Nucleation of superconductivity in a film in a stepped magnetic field

The linearized Ginzburg–Landau operator H = −∂²/∂x² + (−i∂/∂y − A(x))² acts in the continuum strip, with ∂ψ/∂x = ½ψ at x = 0 and ∂ψ/∂x = −½ψ at x = 3. The field B = A′ is 0.5 for 0 < x < 2 and 2 for 2 < x < 3, and A(0) = 0. Enclose E, the bottom of the spectrum.

Bounds are rounded outwards (lower ones down, upper ones up), and the least values of G and the parabolas' minima are rounded down. Gaps come from the printed numbers.

Here A = ½x and 2x − 3 in turn. For ψ = e^(iky)f(x), the potential for f is (A − k)², with lowest level E(k).

From above, take f = 21 + 8x − 4x² on 0 < x < 3.
x | ∫f² | ∫f′² | ∫Af² | ∫A²f²
0 to 2 | 16846/15 | 128/3 | 8423/15 | 38438/105
2 to 3 | 3863/15 | 448/3 | 6802/15 | 91351/105
The best k is ⟨A⟩ ≈ 0.7352, with energy 0.1391 + 0.8953 − 0.5405 + 0.1890 (the last from the boundary), so E ≤ 0.683.

At k = 0.6, for any continuous F, expanding ∫(f′ + Ff)² ≥ 0 bounds E(k) by the least of G = F′ − F² + (A − 0.6)².
x | F | G | least
0 to 0.25 | −0.5 + 0.48x | 0.59 − 0.12x + 0.0196x² | 0.561
0.25 to 0.5 | −0.5 + 0.48x | 0.59 − 0.12x + 0.0196x² | 0.534
0.5 to 0.75 | −0.52 + 0.52x | 0.6096 − 0.0592x − 0.0204x² | 0.553
0.75 to 1 | −0.52 + 0.52x | 0.6096 − 0.0592x − 0.0204x² | 0.530
1 to 1.25 | −0.56 + 0.56x | 0.6064 + 0.0272x − 0.0636x² | 0.541
1.25 to 1.5 | −0.61 + 0.6x | 0.5879 + 0.132x − 0.11x² | 0.538
1.5 to 1.75 | −0.73 + 0.68x | 0.5071 + 0.3928x − 0.2124x² | 0.544
1.75 to 2 | −1.01 + 0.84x | 0.1799 + 1.0968x − 0.4556x² | 0.551
2 to 2.25 | −1.01 + 0.84x | 12.7799 − 12.7032x + 3.2944x² | 0.551
2.25 to 2.5 | −0.29 + 0.52x | 13.3959 − 14.0984x + 3.7296x² | 0.555
2.5 to 2.75 | 2.01 − 0.4x | 8.5199 − 12.792x + 3.84x² | 0.539
2.75 to 3 | 7.07 − 2.24x | −39.2649 + 17.2736x − 1.0176x² | 0.541
The boundary terms have the right sign, as F(0) = −0.5 ≥ −0.5 and F(3) = 0.35 ≤ 0.5, so E(0.6) ≥ 0.530, against an uncertified estimate of 0.618.

A ranges from 0 to 3, and beyond those k the potential only rises. In between, E(k) − k² is a minimum of functions linear in k, so it's concave and lies above its chords. Fine step potentials bound E(k) at each node:
k | E(k) ≥ | parabola below E back to the last node (rounded) | its minimum
0 | 0.871 | – | –
0.5 | 0.623 | k² − 0.9960k + 0.8710 | 0.622 at 0.50
0.6 | 0.617 | k² − 1.1600k + 0.9530 | 0.616 at 0.58
0.7 | 0.625 | k² − 1.2200k + 0.9890 | 0.616 at 0.61
1.2 | 0.810 | k² − 1.5300k + 1.2060 | 0.620 at 0.77
3 | 2.564 | k² − 3.2256k + 3.2407 | 0.639 at 1.61
The weakest stretch, 0.5 to 0.6, gives E ≥ 0.616.

Finite elements at k = 0.589 give E ≤ 0.617805. Adding nodes where the bound is weakest, with each E(k) bounded to five places:
nodes | weakest k | lower | gap/max abs(B) | seconds
2 | 1.22 | −0.7 | 0.66 | 0.06
4 | 0.74 | 0.598 | 0.0099 | 0.1
7 | 0.61 | 0.617708 | 4.9e-5 | 0.2
8 | 0.59 | 0.617724 | 4.1e-5 | 0.2
With 8 nodes, the parabolas stay above the unrounded upper bound outside [0.5, 0.6], so any minimizing k lies there.

At k = 0.589, ⟨x⟩ ≈ 1.09, ⟨(A − k)²⟩ ≈ 0.202 and E″ ≈ 1.3, and the regions hold 0.9040 and 0.0960 of the state (uncertified).